Handy–Bessis bounds for a superconducting island with Josephson energy −15 sin φ − 25 cos 2φ + 15 sin 2φ − 8 cos 3φ

A superconducting island has H = 4n² + V in units of its charging energy e²/2C, with V = −15 sin φ − 25 cos 2φ + 15 sin 2φ − 8 cos 3φ. The phase φ has period 2π, and n = −i d/dφ counts Cooper pairs, with no cut-off. V has a local minimum of −33.6 at φ ≈ −0.0856; a local minimum of −33.3 at φ ≈ 2.54; a local maximum of 21.8 at φ ≈ 1.17; a local maximum of 40.2 at φ ≈ −1.62. Bound the lowest level, E₀.

Bounds, including derived ones, are rounded outwards (lower ones down, upper ones up). Widths come from the printed numbers.

The lowest state has no node, so cₜ = ∫ψ cos tφ dφ and sₜ = ∫ψ sin tφ dφ are the moments of a positive measure. For a test function h, (H − E)h = R with
  R = −4h″ + (−15 sin φ − 25 cos 2φ + 15 sin 2φ − 8 cos 3φ − E)h.
At E = E₀, ∫Rψ dφ = 0. Taking h = cos tφ and sin tφ gives
  −4cₜ₊₃ − 12.5cₜ₊₂ + [4t² − E]cₜ − 12.5cₜ₋₂ − 4cₜ₋₃ + 7.5sₜ₊₂ − 7.5sₜ₊₁ + 7.5sₜ₋₁ − 7.5sₜ₋₂ = 0
  −7.5cₜ₊₂ + 7.5cₜ₊₁ − 7.5cₜ₋₁ + 7.5cₜ₋₂ − 4sₜ₊₃ − 12.5sₜ₊₂ + [4t² − E]sₜ − 12.5sₜ₋₂ − 4sₜ₋₃ = 0
With c₀ = 1, in terms of E, c₁, s₁, c₂, s₂ and s₃,
  c₃ = −0.125E − 1.875s₁ − 3.125c₂ + 1.875s₂
  s₄ = (−120 + 15E + 120c₁ + 489s₁ − 16Es₁ + 495c₂ − 161s₂ − 200s₃)/64
  c₄ = (25E − 136c₁ − 16Ec₁ + 495s₁ + 561c₂ − 495s₂ + 120s₃)/64
  s₅ = (1980 − 435E − 960c₁ + 120Ec₁ − 10469s₁ + 200Es₁ − 11895c₂ + 7649s₂ − 64Es₂ + 1600s₃)/256
  c₅ = (−425 − 50E + 586c₁ + 50Ec₁ − 510s₁ − 30Es₁ − 569c₂ − 16Ec₂ + 1245s₂ − 870s₃)/64

Their Toeplitz matrix must be positive. Where that fails, some h has R > 0, which the integral above forbids at E₀. At E = −26,
  h = 25 − 20 cos φ + 13 sin φ + 15 cos 2φ − 10 sin 2φ + cos 3φ + 5 sin 3φ
  h″ = 20 cos φ − 13 sin φ − 60 cos 2φ + 40 sin 2φ − 9 cos 3φ − 45 sin 3φ
  R = 286 − 212.5 cos φ + 30 sin φ + 145 cos 2φ + 164.5 sin 2φ − 60.5 cos 3φ − 115 sin 3φ + 5 cos 4φ + 178 sin 4φ − 110 cos 5φ − 15 sin 5φ − 4 cos 6φ − 20 sin 6φ
R is positive, with minimum 2.1 at φ ≈ −0.182. As h > 0 too, the local energy E + R/h exceeds E, and E₀ > −26 (Barta).
The table has the best bounds found as more moments are used, each with an exactly checked h. Diagonalization guides the search for E. The interval's width is relative to the first excitation energy, E₁ − E₀ ≈ 2.84.

moments up to | matrix size | E₀ | width | seconds
harmonic 4 | 5 | [−32.9, 23.7] | 20 | 0.03
harmonic 6 | 7 | [−23.9, −4.7] | 6.8 | 0.04
harmonic 8 | 9 | [−19.76, −17.3] | 0.87 | 0.06
harmonic 10 | 11 | [−19.36, −19.22] | 0.049 | 0.08
harmonic 12 | 13 | [−19.2977, −19.2889] | 0.0031 | 0.1
harmonic 14 | 15 | [−19.29346, −19.29302] | 1.5×10⁻⁴ | 0.2
harmonic 16 | 17 | [−19.293248, −19.293233] | 5.3×10⁻⁶ | 0.2
harmonic 20 | 21 | [−19.29324048, −19.29324045] | 1.1×10⁻⁸ | 0.4

E₀ is concave in the coefficient of sin φ in V, with slope ⟨sin φ⟩. The same method gives E₀ ≥ −19.7896192 at −16 and E₀ ≥ −18.8048782 at −14. The chords to E₀ ≤ −19.29324045 at −15 put ⟨sin φ⟩ in [0.4883, 0.4964], and diagonalization gives 0.4924.

Let E* be the lowest level for V = −15 sin φ − 25 cos 2φ + 15 sin 2φ − 4 cos 3φ. With test functions h,
  R = −4h″ + (−15 sin φ − 25 cos 2φ + 15 sin 2φ − 4 cos 3φ − E)h
  −2cₜ₊₃ − 12.5cₜ₊₂ + [4t² − E]cₜ − 12.5cₜ₋₂ − 2cₜ₋₃ + 7.5sₜ₊₂ − 7.5sₜ₊₁ + 7.5sₜ₋₁ − 7.5sₜ₋₂ = 0
  −7.5cₜ₊₂ + 7.5cₜ₊₁ − 7.5cₜ₋₁ + 7.5cₜ₋₂ − 2sₜ₊₃ − 12.5sₜ₊₂ + [4t² − E]sₜ − 12.5sₜ₋₂ − 2sₜ₋₃ = 0
  c₃ = −0.25E − 3.75s₁ − 6.25c₂ + 3.75s₂
  s₄ = (−60 + 15E + 60c₁ + 357s₁ − 8Es₁ + 435c₂ − 209s₂ − 100s₃)/16
  c₄ = (25E − 68c₁ − 8Ec₁ + 435s₁ + 609c₂ − 435s₂ + 60s₃)/16
At E = −24,
  h = 17 + 9 cos φ + 1.8 sin φ + 10 cos 2φ − 5 sin 2φ + cos 3φ + 2 sin 3φ
  h″ = −9 cos φ − 1.8 sin φ − 40 cos 2φ + 20 sin 2φ − 9 cos 3φ − 18 sin 3φ
  R = 230 + 173 cos φ − 82.1 sin φ − 44.5 cos 2φ − 1.4 sin 2φ − 171.5 cos 3φ + 90 sin 3φ − 90.5 cos 4φ + 126.4 sin 4φ − 47.5 cos 5φ − 7.5 sin 5φ − 2 cos 6φ − 4 sin 6φ
R is positive, with minimum 0.59 at φ ≈ 2.64. Also h > 0, so E* > −24.
Moments up to harmonic 20 put E* in [−19.26480465, −19.26480464], and E* − E₀ in [0.02843580, 0.02843584].